Three-index conditions on a few orbitals: SiO₂, (12e, 10o)

The model geometry is linear, with these bond lengths in Å: each Si–O 1.52. H is the Coulomb Hamiltonian of 12 electrons in the 10 natural orbitals of a ¹Ag CASSCF/cc-pVDZ solution, with 9 inner orbitals (4 ag, 3 b₁u, 1 b₂u, 1 b₃u) kept full. This finite model is defined by its integrals in double precision, and its lower bounds say nothing about the continuum.

Orbitals (D2h labels; main atomic weights; outer means beyond the valence shells):
1 (b₂u), 2 (b₃u): π(Si–O); O 2p 70%, Si 3p 29%
3 (ag): σ(Si–O); O 2p 65%, Si 3s 34%
4 (b₂g), 5 (b₃g): nonbonding π; O 2p 98%
6 (b₁u): σ(Si–O); O 2p 84%, Si 3p 13%
7 (ag): σ*(Si–O); Si 3s 57%, O 2p 31%
8 (b₂u), 9 (b₃u): π*(Si–O); Si 3p 66%, O 2p 28%
10 (b₁u): partly outer σ

The determinant Φ with occupations |2222220000⟩ lies at −438.6164 hartree. E is H's lowest singlet eigenvalue, in millihartree (mEh) from there, and −E will be called the correlation energy. On which orbitals must T1 and T2′ be imposed to mend the DQG lower bound?

Energy bounds are rounded outwards (lower ones down, upper ones up). The gaps and percentages that follow come from the printed numbers.

⟨H⟩ is linear in the one- and two-electron density matrices (the moments), so its minimum under conditions that every state obeys is a lower bound, here certified in interval arithmetic. The minimizing moments are called the optimum. With annihilators a, occupations n = a†a and their total N, ⟨B†B⟩ ≥ 0 for any linear combination B of monomials aa (D), a†a† (Q) or a†a (G). For aaa (T1) or a†aa (T2), the three-electron terms cancel in ⟨B†B + BB†⟩ ≥ 0. T2′ is ⟨B†B + CC†⟩ ≥ 0, where C is of type a†aa and B adds single annihilators to it. The moments are spin-invariant, and obey the sum rules ⟨X(N − 12)⟩ = ⟨XS_z⟩ = 0 for X = 1 or a†a.

Full CI (1,844 ¹Ag functions) gives a state Ψ with the leading weights |2222220000⟩ 0.909, |2222111100⟩ 0.010, |2221211010⟩ 0.010, |2221120110⟩ 0.0095, |2222202000⟩ 0.0059, |1212221100⟩ 0.0054 and occupations 1.978, 1.978, 1.971, 1.965, 1.965, 1.951, 0.063, 0.056, 0.056, 0.017. Ψ proves E ≤ −165.665 and is numerically exact, so a lower bound's gap to that is its own slack. DQG gives E ≥ −186.0 in 0.2 s, a gap of 20.335 mEh, or 12% of the correlation energy.

Restricted to k orbitals, T1 and T2′ are matrices with one row for each operator, or k(2k² − k + 1) spin-adapted rows. The DQG optimum, with (uncertified) occupations 1.968, 1.968, 1.964, 1.954, 1.954, 1.947, 0.093, 0.065, 0.065, 0.022, violates them by over 10⁻⁵ on 4 of the 45 pairs, 42 of the 120 triples and 158 of the 210 quadruples of orbitals. An eigenvalue is the least value of a condition's mean square over B with coefficients of norm 1. Each line below adds the conditions on one of the most violated sets to DQG, or on all sets of a size at once, as separate matrices.
orbitals | rows | lowest eigenvalue | E ≥ | DQG gap closed
{4,8} | 14 | −0.0012 | −186.0 | 0%
{5,9} | 14 | −0.0012 | −186.0 | 0%
{6,7,10} | 48 | −0.0043 | −185.12 | 4.3%
{1,4,8} | 48 | −0.0034 | −185.9 | 0.5%
{2,5,9} | 48 | −0.0034 | −185.9 | 0.5%
{4,5,8,9} | 116 | −0.0072 | −185.55 | 2.2%
{1,2,8,9} | 116 | −0.0064 | −185.53 | 2.3%
{1,2,4,5} | 116 | −0.0055 | −185.8 | 1.0%
{3,6,7,10} | 116 | −0.0046 | −184.59 | 6.9%
all pairs | 630 | – | −185.9 | 0.5%
all triples | 5760 | – | −184.55 | 7.1%

Now grow the best of those quadruples, 3, 6 [σ(Si–O)], 7 [σ*(Si–O)] and 10 [partly outer σ], by adding each time the orbital that exposes the lowest eigenvalue. The DQG optimum violates T1 on the set. For B = a₁₀↑a₇↑a₆↑ (braces are anticommutators), {B†, B} = n₆↑n₇↑n₁₀↑ + (1−n₆↑)(1−n₇↑)(1−n₁₀↑) = 1 − n₆↑ − n₇↑ − n₁₀↑ + n₆↑n₇↑ + n₆↑n₁₀↑ + n₇↑n₁₀↑ has the rounded mean 0.000 in Ψ, but −0.004 in that optimum.
The DQG optimum violates T2′ on the set. Take B₁ = a†₆↓a₁₀↑a₇↑, B₂ = a†₇↓a₁₀↑a₆↑ and B₃ = a†₇↓a₇↑a₃↑.
rounded mean of | Ψ | DQG
{B₁†, B₁} = (1−n₆↓)n₇↑n₁₀↑ + n₆↓(1−n₇↑)(1−n₁₀↑) = n₆↓ − n₆↓n₇↑ − n₆↓n₁₀↑ + n₇↑n₁₀↑ | 0.9467 | 0.9387
{B₂†, B₂} = n₆↑(1−n₇↓)n₁₀↑ + (1−n₆↑)n₇↓(1−n₁₀↑) | 0.0091 | 0.0116
{B₃†, B₃} = n₃↑n₇↑(1−n₇↓) + (1−n₃↑)(1−n₇↑)n₇↓ | 0.0154 | 0.0114
{B₁†, B₂} = −[n₁₀↑ + (1−n₁₀↑)]a†₇↑a†₇↓a₆↓a₆↑ = −a†₇↑a†₇↓a₆↓a₆↑ | 0.0773 | 0.1033
{B₁†, B₃} = −[n₇↑ + (1−n₇↑)]a†₇↓a†₁₀↑a₆↓a₃↑ = −a†₇↓a†₁₀↑a₆↓a₃↑ | 0.0313 | 0.0293
{B₂†, B₃} = [(1−n₇↓) + n₇↓]a†₆↑a†₁₀↑a₇↑a₃↑ = a†₆↑a†₁₀↑a₇↑a₃↑ | 0.0069 | 0.0078
For B = B₁ − 9B₂ + 3B₃, the last column gives ⟨B†B + BB†⟩ = 0.9387 + 81×0.0116 + 9×0.0114 − 18×0.1033 + 6×0.0293 − 54×0.0078 = −0.1239, against 0.2462 in Ψ. With 116 rows on {3,6,7,10} (0.2 s), E ≥ −184.59: 6.9% of the DQG gap is closed.

Adding orbital 1, 2, 4, 5, 8 or 9 would expose an eigenvalue of −0.00094, −0.00094, −0.00013, −0.00013, −0.00077 or −0.00077, so 1 [π(Si–O)] is next. The previous optimum violates T1 on the enlarged set. Take B₁ = a₇↑a₃↑a₁↑ and B₂ = a₁₀↑a₆↑a₁↑.
rounded mean of | Ψ | optimum
{B₁†, B₁} = n₁↑n₃↑n₇↑ + (1−n₁↑)(1−n₃↑)(1−n₇↑) = 1 − n₁↑ − n₃↑ − n₇↑ + n₁↑n₃↑ + n₁↑n₇↑ + n₃↑n₇↑ | 0.0201 | 0.0280
{B₂†, B₂} = n₁↑n₆↑n₁₀↑ + (1−n₁↑)(1−n₆↑)(1−n₁₀↑) | 0.0035 | 0.0014
{B₁†, B₂} = [n₁↑ + (1−n₁↑)]a†₃↑a†₇↑a₁₀↑a₆↑ = a†₃↑a†₇↑a₁₀↑a₆↑ | 0.0069 | 0.0069
In the last column the cross term's size exceeds the Cauchy–Schwarz limit √(0.0280×0.0014) = 0.0063. For B = B₁ − 4B₂, ⟨B†B + BB†⟩ = 0.0280 + 16×0.0014 − 8×0.0069 = −0.0048, against 0.0209 in Ψ.
The previous optimum violates T2′ on the enlarged set. Take B₁ = a†₇↓a₁₀↑a₃↑, B₂ = a†₇↓a₇↑a₆↑, B₃ = a†₁↓a₆↑a₁↑ and B₄ = a†₁₀↓a₁₀↑a₆↑, with {B₁†, B₃} = 0.
rounded mean of | Ψ | optimum
{B₁†, B₁} = n₃↑(1−n₇↓)n₁₀↑ + (1−n₃↑)n₇↓(1−n₁₀↑) = n₇↓ − n₃↑n₇↓ + n₃↑n₁₀↑ − n₇↓n₁₀↑ | 0.00813 | 0.01129
{B₂†, B₂} = n₆↑n₇↑(1−n₇↓) + (1−n₆↑)(1−n₇↑)n₇↓ | 0.00968 | 0.00610
{B₃†, B₃} = n₁↑(1−n₁↓)n₆↑ + (1−n₁↑)n₁↓(1−n₆↑) | 0.00692 | 0.00345
{B₄†, B₄} = n₆↑n₁₀↑(1−n₁₀↓) + (1−n₆↑)(1−n₁₀↑)n₁₀↓ | 0.00412 | 0.00335
{B₁†, B₂} = [(1−n₇↓) + n₇↓]a†₃↑a†₁₀↑a₇↑a₆↑ = a†₃↑a†₁₀↑a₇↑a₆↑ | 0.00672 | 0.00668
{B₁†, B₄} = −[n₁₀↑ + (1−n₁₀↑)]a†₃↑a†₁₀↓a₇↓a₆↑ = −a†₃↑a†₁₀↓a₇↓a₆↑ | −0.00295 | −0.00233
{B₂†, B₃} = −[n₆↑ + (1−n₆↑)]a†₁↓a†₇↑a₇↓a₁↑ = −a†₁↓a†₇↑a₇↓a₁↑ | −0.00094 | −0.00083
{B₂†, B₄} = [n₆↑ + (1−n₆↑)]a†₇↑a†₁₀↓a₁₀↑a₇↓ = a†₇↑a†₁₀↓a₁₀↑a₇↓ | −0.00281 | −0.00321
{B₃†, B₄} = −[n₆↑ + (1−n₆↑)]a†₁↑a†₁₀↓a₁₀↑a₁↓ = −a†₁↑a†₁₀↓a₁₀↑a₁↓ | −0.00038 | −0.00156
For B = B₁ − 3B₂ − 2B₃ − 3B₄, the last column gives ⟨B†B + BB†⟩ = 0.01129 + 9×0.00610 + 4×0.00345 + 9×0.00335 − 6×0.00668 + 6×0.00233 − 12×0.00083 − 18×0.00321 − 12×0.00156 = −0.00242, against 0.07097 in Ψ. With 230 rows on {1,3,6,7,10} (0.3 s), E ≥ −184.56: 7.1% of the DQG gap is closed.

Adding orbital 2, 4, 5, 8 or 9 would expose an eigenvalue of −0.0037, −0.00014, −0.0011, −0.0045 or −0.0028, so 8 [π*(Si–O)] is next. The previous optimum violates T1 on the enlarged set. Take B₁ = a₈↑a₇↑a₁↑ and B₂ = a₁₀↑a₇↑a₆↑.
rounded mean of | Ψ | optimum
{B₁†, B₁} = n₁↑n₇↑n₈↑ + (1−n₁↑)(1−n₇↑)(1−n₈↑) = 1 − n₁↑ − n₇↑ − n₈↑ + n₁↑n₇↑ + n₁↑n₈↑ + n₇↑n₈↑ | 0.00334 | 0.00263
{B₂†, B₂} = n₆↑n₇↑n₁₀↑ + (1−n₆↑)(1−n₇↑)(1−n₁₀↑) | 0.00039 | 0.00000
{B₁†, B₂} = [n₇↑ + (1−n₇↑)]a†₁↑a†₈↑a₁₀↑a₆↑ = a†₁↑a†₈↑a₁₀↑a₆↑ | −0.00026 | −0.00095
In the last column B₂ has a mean square of about zero, which by Cauchy–Schwarz leaves no room for such a cross term. For B = B₁ + 2B₂, ⟨B†B + BB†⟩ = 0.00263 + 4×0.00000 − 4×0.00095 = −0.00117, against 0.00386 in Ψ.
The previous optimum violates T2′ on the enlarged set. Take B₁ = a†₈↓a₃↑a₁↑ and B₂ = a†₃↓a₈↑a₁↑.
rounded mean of | Ψ | optimum
{B₁†, B₁} = n₁↑n₃↑(1−n₈↓) + (1−n₁↑)(1−n₃↑)n₈↓ = n₈↓ + n₁↑n₃↑ − n₁↑n₈↓ − n₃↑n₈↓ | 0.9547 | 0.9570
{B₂†, B₂} = n₁↑(1−n₃↓)n₈↑ + (1−n₁↑)n₃↓(1−n₈↑) | 0.0020 | −0.0003
{B₁†, B₂} = −[n₁↑ + (1−n₁↑)]a†₃↑a†₃↓a₈↓a₈↑ = −a†₃↑a†₃↓a₈↓a₈↑ | 0.0165 | 0.0309
The last column's −0.0003 for B₂ is already impossible, and the cross term makes it worse. For B = B₁ − 19B₂, ⟨B†B + BB†⟩ = 0.9570 − 361×0.0003 − 38×0.0309 = −0.3255, against 1.0497 in Ψ. With 402 rows on {1,3,6,7,8,10} (0.4 s), E ≥ −183.83: 11% of the DQG gap is closed.

Adding orbital 2, 4, 5 or 9 would expose an eigenvalue of −0.0049, −0.0011, −0.0076 or −0.0027, so 5 [nonbonding π] is next. With 644 rows on {1,3,5,6,7,8,10} (0.9 s), E ≥ −181.11: 24% of the DQG gap is closed.

Adding orbital 2, 4 or 9 would expose an eigenvalue of −0.0024, −0.0011 or −0.0045, so 9 [π*(Si–O)] is next. With 968 rows on {1,3,5,6,7,8,9,10} (1.4 s), E ≥ −180.35: 28% of the DQG gap is closed.

Adding orbital 2 or 4 would expose an eigenvalue of −0.0060 or −0.0065, so 4 [nonbonding π] is next. With 1,386 rows on {1,3,4,5,6,7,8,9,10} (2.4 s), E ≥ −178.28: 38% of the DQG gap is closed.

Orbital 2 [π(Si–O)] comes last. With 1,910 rows on {1,2,3,4,5,6,7,8,9,10} (3.7 s), E ≥ −166.903: 94% of the DQG gap is closed, and 1.238 mEh (0.75% of the correlation energy) is left.

Leaving one orbital out loses part of the full gain, from DQG to T1 and T2′ on all orbitals:
orbital | occupation in Ψ | E ≥ | share of the full gain lost
1 [π(Si–O)] | 1.978 | −178.28 | 60%
2 [π(Si–O)] | 1.978 | −178.28 | 60%
3 [σ(Si–O)] | 1.971 | −178.68 | 62%
4 [nonbonding π] | 1.965 | −177.01 | 53%
5 [nonbonding π] | 1.965 | −177.01 | 53%
6 [σ(Si–O)] | 1.951 | −177.99 | 58%
7 [σ*(Si–O)] | 0.063 | −179.71 | 67%
8 [π*(Si–O)] | 0.056 | −178.04 | 58%
9 [π*(Si–O)] | 0.056 | −178.04 | 58%
10 [partly outer σ] | 0.017 | −177.86 | 57%